Order of two Bloch levels at k = (1/2, 1/2, 0) in a base-centred orthorhombic lattice with space group Cmmm

A particle in the infinite continuum has H = −∇² + V, with

V = −0.4 C₁ + 0.3 C₂
C₁ = cos z
C₂ = cos x cos y cos z

The coordinates are the phases bᵢ·r of the conventional cell's reciprocal basis, so ∇² = ∂x² + 1.5∂y² + 0.5∂z², with energies in units of ħ²b₁²/2m. Reciprocal vectors G = (h, j, l) have integer entries with h + j even, and |G|² = h² + 1.5j² + 0.5l².

At Bloch vector k = (1/2, 1/2, 0), sector A is odd under (x, y, z) → (−x, −y, z) and (−x, −y, −z). Sector B is even under (−x, −y, −z) and (x, y, −z). Bound their lowest levels, E_A and E_B, and Δ = E_B − E_A.

Bounds are rounded outwards (lower ones down, upper ones up), and each term in a sum's upper bound is rounded up. Percentages and bounds on Δ come from the printed numbers.

Term by term, V ≥ v = −(0.4×1 + 0.3×1) = −0.7.

Sector A has symmetrized waves of kinetic energy 0.625, 1.125, 2.625, …, of which five are needed.

function | kinetic energy t | mean square
f₁ = sin(x/2 + y/2) | 0.625 | 1/2
f₂ = sin(x/2 + y/2) cos z | 1.125 | 1/4
f₃ = sin(3x/2 − y/2) cos z | 3.125 | 1/4
f₄ = sin(x/2 − 3y/2) cos z | 4.125 | 1/4
f₅ = sin(3x/2 + 3y/2) cos z | 6.125 | 1/4

C₁f₁ = f₂
C₂f₁ = −(1/4) f₂ + (1/4) f₃ − (1/4) f₄ + (1/4) f₅
Vf₁ = −0.475 f₂ + 0.075 f₃ − 0.075 f₄ + 0.075 f₅

So f₁ has energy θ = 0.625, and squared couplings (after normalization) w₂ = 0.475²/2 = 0.1128125, w₃ = 0.075²/2 = 0.0028125, w₄ = 0.075²/2 = 0.0028125 and w₅ = 0.075²/2 = 0.0028125. W = V − v is nonnegative with mean 0.7 in f₁, so Cauchy–Schwarz gives W ≥ |Wf₁⟩⟨Wf₁|/⟨f₁, Wf₁⟩ (Aronszajn). This rank-one term lifts the lowest level of −∇² + v from −0.075 to at least E, for any E between that and the next level, 0.425, at which Σ w/(t + v − E) ≤ 0.7²/(E + 0.075) − 0.7. At E = 0.26 the left side is 0.1128125/0.165 + 0.0028125/2.165 + 0.0028125/3.165 + 0.0028125/5.165 ≤ 0.684 + 0.002 + 0.001 + 0.001 = 0.688 and the right is at least 0.762, so E_A ≥ 0.26. V averages 0 in f₂, so f₁ + u f₂ has energy (0.625 − 0.475 u + 0.5625 u²)/(1 + 0.5 u²), and u = 0.71 gives E_A ≤ 0.46.

Sector B starts at t = 0.625, 1.125, 2.625, …, of which five are needed.

function | t | mean square
g₁ = cos(x/2 + y/2) | 0.625 | 1/2
g₂ = cos(x/2 + y/2) cos z | 1.125 | 1/4
g₃ = cos(3x/2 − y/2) cos z | 3.125 | 1/4
g₄ = cos(x/2 − 3y/2) cos z | 4.125 | 1/4
g₅ = cos(3x/2 + 3y/2) cos z | 6.125 | 1/4

C₁g₁ = g₂
C₂g₁ = (1/4) g₂ + (1/4) g₃ + (1/4) g₄ + (1/4) g₅
Vg₁ = −0.325 g₂ + 0.075 g₃ + 0.075 g₄ + 0.075 g₅

Here θ = 0.625, and w₂ = 0.325²/2 = 0.0528125, w₃ = 0.075²/2 = 0.0028125, w₄ = 0.075²/2 = 0.0028125 and w₅ = 0.075²/2 = 0.0028125. Now W has mean 0.7, and E = 0.32 lies between −0.075 and 0.425. The sum is 0.0528125/0.105 + 0.0028125/2.105 + 0.0028125/3.105 + 0.0028125/5.105 ≤ 0.503 + 0.002 + 0.001 + 0.001 = 0.507, against 0.7²/0.395 − 0.7 ≥ 0.54, so E_B ≥ 0.32. V averages 0 in g₂, so g₁ + u g₂ has energy (0.625 − 0.325 u + 0.5625 u²)/(1 + 0.5 u²), and u = 0.55 gives E_B ≤ 0.54.

So far −0.14 ≤ Δ ≤ 0.28, which leaves the order open. Now let P project on a sector's n functions of least kinetic energy, listed above or not. Ritz's upper bound ignores the rest. Schur's lower bound keeps the couplings to them, but lowers V to −0.7 among them. Aronszajn's lowers W = V + 0.7 ≥ 0 to WP(PWP)⁻¹PW, and also bounds the second level, which Temple's inequality needs.

sector | n | Ritz (upper) | Schur | Aronszajn | Temple | (upper − best lower)/splitting | time
A | 1 | 0.63 | 0.17 | 0.26 | 0.23 | 446% | 5 ms
A | 4 | 0.4507 | 0.4473 | 0.4475 | 0.4385 | 3.9% | 4 ms
A | 9 | 0.44855 | 0.44778 | 0.44779 | 0.44390 | 0.92% | 5 ms
A | 21 | 0.4478486 | 0.4478472 | 0.4478472 | 0.4478339 | 0.0017% | 6 ms
B | 1 | 0.63 | 0.27 | 0.32 | 0.26 | 373% | 4 ms
B | 4 | 0.5336 | 0.5302 | 0.5303 | 0.5196 | 4.0% | 4 ms
B | 9 | 0.53152 | 0.53082 | 0.53082 | 0.52641 | 0.84% | 4 ms
B | 21 | 0.53088055 | 0.53087982 | 0.53087982 | 0.53086986 | 0.00088% | 6 ms

Hence 0.08303122 ≤ Δ ≤ 0.08303335, and A is lower. Among all the levels at this k (uncertified), E_A is band 1 and E_B is band 2.

First-order perturbation theory gives Δ = 0, missing the splitting. Second order gives 0.625 − 0.1128125/0.5 − 0.0028125/2.5 − 0.0028125/3.5 − 0.0028125/5.5 ≈ 0.397 for A, which is provably too low, by about 61% of |Δ|. For B it gives 0.625 − 0.0528125/0.5 − 0.0028125/2.5 − 0.0028125/3.5 − 0.0028125/5.5 ≈ 0.517, which is provably too low, by about 17% of |Δ|.

Against E_B ≈ 0.5308799 (from a more precise calculation), at n = 9 the Ritz value, 0.5315173, is 0.0006374 too high and the Schur bound, 0.5308217, is 0.0000582 too low. The omitted part of the state has mean kinetic energy 6.1 and mean potential −0.27 (uncertified), where the bound assumes −0.7. Giving every omitted function the least of their kinetic energies, 5.625, makes the Schur bound 0.5307479, which multiplies its error by 2.3.